BeB⁸⁺ at a bond length of 1.5, 5fσ state: a lower bound for an excited state, by cutting at its nodes

An electron moves around two fixed nuclei on the z axis: A, of charge 5, at z = −0.75, and B, of charge 4, at z = 0.75. The boron nucleus is A, not B. The electron's distances are a from A and b from B. In atomic units, without the constant Coulomb energy between A and B,
  H = −∇²/2 + V, with V = −5/a − 4/b.
Use the prolate spheroidal coordinates λ = 2(a + b)/3 and μ = 2(a − b)/3, and let p = λ² − μ², so that λ ≥ 1, −1 ≤ μ ≤ 1 and V = 4μ/(3p) − 12λ/p. The eigenfunctions with angular momentum 0 about the axis can be taken to be a function of λ times a function of μ. E is the energy of the one with one node in λ and three nodes in μ, named here by its united-atom limit. Numerically, E ≈ −1.90827 (computed). The task is to prove E ≥ −1.916 without a basis set.

On functions of λ and μ, 1.125p(H + 1.916) acts as the sum of
  L = −(λ² − 1)∂²/∂λ² − 2λ∂/∂λ + 2.1555λ² − 13.5λ and
  M = −(1 − μ²)∂²/∂μ² + 2μ∂/∂μ + 1.5μ − 2.1555μ².
Let F be L's eigenvalue with one node, and G be M's with three nodes. If −1.916 is replaced by a higher energy, F + G falls, because p > 0, and it vanishes at E. So the claim is that F + G ≥ 0. Numerically F ≈ −10.8869 and G ≈ 10.9361, so the two lower bounds can afford to lose 0.0492 between them.

To bound an eigenvalue with n nodes, cut the range at any n points. Vanishing there is n conditions, so by the min–max principle the eigenvalue is at least the lowest of the pieces' own lowest eigenvalues, for functions that vanish at the cuts. Nothing is lost if the cuts are at the true nodes. By Barta's inequality, a piece's lowest eigenvalue is at least the infimum of w = Lφ/φ, or Mφ/φ, for any smooth φ that is positive inside it. Take φ to be exp(−S) times a factor that vanishes at the cuts, with separate coefficients in S on each piece. Each round works on one variable, and first tries moving its cuts, if any are free to move. If there are none, or that wins back too little of the loss, it adds a term instead. The terms to try are drawn at random from a short list, with some constants sized from the computed mean of λ on its outermost piece. They are judged by the total over the pieces, since moving the cuts can share out a gain. Optimized values are only computed. The losses come from the printed numbers, as does the final percentage, which is rounded up.

A hydrogen-like 5f orbital with this energy has its radial node at r ≈ 2.04. At that distance from the axis in the midplane, λ = √(1 + 16r²/9), so first cut at λ = 2.9.
On 1 ≤ λ ≤ 2.9, with φ = (2.9 − λ) exp(−αλ),
  w = −α²(λ² − 1) + (2α − 13.5)λ + 2.1555λ² − 2α(λ² − 1)/(2.9 − λ) + 2λ/(2.9 − λ).
The best choice is α ≈ −0.112, for which inf w ≈ −14.0.
On λ ≥ 2.9, with φ = (λ − 2.9) exp(−αλ),
  w = −α²(λ² − 1) + (2α − 13.5)λ + 2.1555λ² + 2α(λ² − 1)/(λ − 2.9) − 2λ/(λ − 2.9).
The best choice is α ≈ 0.858, for which inf w ≈ −8.5.

First cut μ at the nodes of the united atom's spherical harmonic, μ = −0.77, 0 and 0.77.
On −1 ≤ μ ≤ −0.77, with φ = (−0.77 − μ) exp(−αμ),
  w = −α²(1 − μ²) + (1.5 − 2α)μ − 2.1555μ² − 2α(1 − μ²)/(−0.77 − μ) − 2μ/(−0.77 − μ).
The best choice is α ≈ 1.67, for which inf w ≈ 8.27.
On −0.77 ≤ μ ≤ 0, with φ = −μ(0.77 + μ) exp(−αμ),
  w = −α²(1 − μ²) + (1.5 − 2α)μ − 2.1555μ² + (−2 + 1.54μ + 6μ²)/(μ(0.77 + μ)) − 2α(1 − μ²)(−0.77 − 2μ)/(μ(0.77 + μ)).
The best choice is α ≈ 0.895, for which inf w ≈ 10.59.
On 0 ≤ μ ≤ 0.77, with φ = μ(0.77 − μ) exp(−αμ),
  w = −α²(1 − μ²) + (1.5 − 2α)μ − 2.1555μ² − (−2 − 1.54μ + 6μ²)/(μ(0.77 − μ)) + 2α(1 − μ²)(0.77 − 2μ)/(μ(0.77 − μ)).
The best choice is α ≈ −0.787, for which inf w ≈ 11.82.
On 0.77 ≤ μ ≤ 1, with φ = (μ − 0.77) exp(−αμ),
  w = −α²(1 − μ²) + (1.5 − 2α)μ − 2.1555μ² + 2α(1 − μ²)/(μ − 0.77) + 2μ/(μ − 0.77).
The best choice is α ≈ −1.60, for which inf w ≈ 11.08.

Round 1. The bounds lose 3.1 on F and 2.7 on G, so work on F. The lowest piece is 1 ≤ λ ≤ 2.9. A piece's level rises as it shrinks, so adjust the cut numerically, towards equal bounds. Rounded, the new cut is at λ = 2.44, and inf w on the pieces is −12.27 and −12.32.

Round 2. The bounds lose 1.4 on F and 2.7 on G, so work on G. The lowest piece is −1 ≤ μ ≤ −0.77. A piece's level rises as it shrinks, so adjust the cuts numerically, towards equal bounds. Rounded, the new cuts are at μ = −0.808, −0.063 and 0.762, and inf w on the pieces is 10.68, 10.62, 10.64 and 10.67.

Round 3. The bounds lose 1.4 on F and 0.32 on G, so work on F. An attempt to move the cut gains little. The piece whose bound is furthest below its own computed level is λ ≥ 2.44, where the best S is about 0.87λ, for which w is 49.0, −6.2, −12.1, −6.3 and 46.8 at λ = 2.5, 2.9, 3.8, 5.9 and 10.2. Try another term in S:
  term | inf w on each piece
  ln(5 + λ) | −11.45, −11.31
  ln(1 + λ) | −11.31, −10.50
  1/λ | −11.37, −10.75
Keep ln(1 + λ), which has the highest total, so that S = αλ + β ln(1 + λ).

Round 4. The bounds lose 0.42 on F and 0.32 on G, so work on F. The lowest piece is 1 ≤ λ ≤ 2.44. A piece's level rises as it shrinks, so adjust the cut numerically, towards equal bounds. Rounded, the new cut is at λ = 2.37, and inf w on the pieces is −11.056 and −11.031.

Round 5. The bounds lose 0.17 on F and 0.32 on G, so work on G. An attempt to move the cuts gains little. The piece whose bound is furthest below its own computed level is −0.063 ≤ μ ≤ 0.762, where the best S is about −0.69μ, for which w is 27.72, 11.57, 10.64, 10.85 and 11.96 at μ = −0.02, 0.16, 0.35, 0.53 and 0.7. Try another term in S:
  term | inf w on each piece
  1/(2 + μ) | 10.796, 10.749, 10.982, 10.797
  ln(1 + μ²) | 10.746, 10.949, 11.036, 10.734
  μ² | 10.808, 10.833, 10.881, 10.791
Keep ln(1 + μ²), which has the highest total, so that S = αμ + β ln(1 + μ²).

Round 6. The bounds lose 0.17 on F and 0.20 on G, so work on G. The lowest piece is 0.762 ≤ μ ≤ 1. A piece's level rises as it shrinks, so adjust the cuts numerically, towards equal bounds. Rounded, the new cuts are at μ = −0.8099, −0.0641 and 0.7651, and inf w on the pieces is 10.893, 10.886, 10.888 and 10.892.

Round 7. The bounds lose 0.17 on F and 0.050 on G, so work on F. An attempt to move the cut gains little. The piece whose bound is furthest below its own computed level is λ ≥ 2.37, where the best S is about 1.468λ − 2.96 ln(1 + λ), for which w is 11.98, −10.31, −11.02, −10.19 and −6.77 at λ = 2.4, 2.9, 3.7, 5.9 and 10.1. Try another term in S:
  term | inf w on each piece
  1/(5 + λ) | −10.953, −11.004
  ln(λ) | −10.942, −10.751
  1/(1 + λ) | −10.950, −10.756
  λ³ | −10.966, −11.031
  λ² | −10.961, −11.031
On the unbounded piece, λ² or λ³ would send w to −∞, so neither is ever used there, and the last entry in such a row is just the old bound.
Keep ln(λ), which has the highest total, so that S = αλ + β ln(1 + λ) + γ ln(λ).

Round 8. The bounds lose 0.055 on F and 0.050 on G, so work on F. The lowest piece is 1 ≤ λ ≤ 2.37. A piece's level rises as it shrinks, so adjust the cut numerically, towards equal bounds. Rounded, the new cut is at λ = 2.35373, and inf w on the pieces is −10.8877 and −10.8877.

Round 9. The bounds lose 0.0008 on F and 0.050 on G, so work on G. An attempt to move the cuts gains little. The piece whose bound is furthest below its own computed level is −1 ≤ μ ≤ −0.8099, where the best S is about 14.385μ + 12.3 ln(1 + μ²), for which w is 10.981, 10.893, 11.067, 11.421 and 11.806 at μ = −0.99, −0.95, −0.9, −0.86 and −0.83. Try another term in S:
  term | inf w on each piece
  μ² | 10.968, 10.887, 10.894, 10.963
  ln(2 − μ) | 10.968, 10.888, 10.894, 10.961
  ln(2 + μ) | 10.967, 10.888, 10.893, 10.963
Keep μ², which has the highest total, so that S = αμ + β ln(1 + μ²) + γμ².

Round 10. The bounds lose 0.0008 on F and 0.049 on G, so work on G. The lowest piece is −0.8099 ≤ μ ≤ −0.0641. A piece's level rises as it shrinks, so adjust the cuts numerically, towards equal bounds. Rounded, the new cuts are at μ = −0.8093, −0.0642 and 0.7643, and inf w on the pieces is 10.9208, 10.9204, 10.9215 and 10.9216.

The bounds are now about −10.8877 and 10.9204, whose sum is safely positive. So it is enough to prove F ≥ −10.9 and G ≥ 10.9. On each piece, try subsets of the terms, and keep the fewest that leave room for rounding. Round their coefficients one at a time, optimizing the rest again. With these rounded coefficients, each piece's inequality is one for a polynomial on an interval, and is proved by Bernstein subdivision:
  1 ≤ λ ≤ 2.35373: φ = (2.35373 − λ) exp(−S) with S = 1.48λ − 1.38 ln(1 + λ) − 1.3 ln(λ) gives w ≥ −10.9
  λ ≥ 2.35373: φ = (λ − 2.35373) exp(−S) with S = 1.466λ − 1.24 ln(1 + λ) − 1.36 ln(λ) gives w ≥ −10.9
  −1 ≤ μ ≤ −0.8093: φ = (−0.8093 − μ) exp(−S) with S = 3.44μ + 0.7μ² gives w ≥ 10.9
  −0.8093 ≤ μ ≤ −0.0642: φ = (0.8093 + μ)(−0.0642 − μ) exp(−S) with S = 1.41μ + 0.4 ln(1 + μ²) gives w ≥ 10.9
  −0.0642 ≤ μ ≤ 0.7643: φ = (0.0642 + μ)(0.7643 − μ) exp(−S) with S = −0.965μ + 0.34 ln(1 + μ²) gives w ≥ 10.9
  0.7643 ≤ μ ≤ 1: φ = (μ − 0.7643) exp(−S) with S = −2.54μ + 0.5μ² gives w ≥ 10.9
Hence F + G ≥ 0, and E ≥ −1.916, which is within 0.41% of the computed E.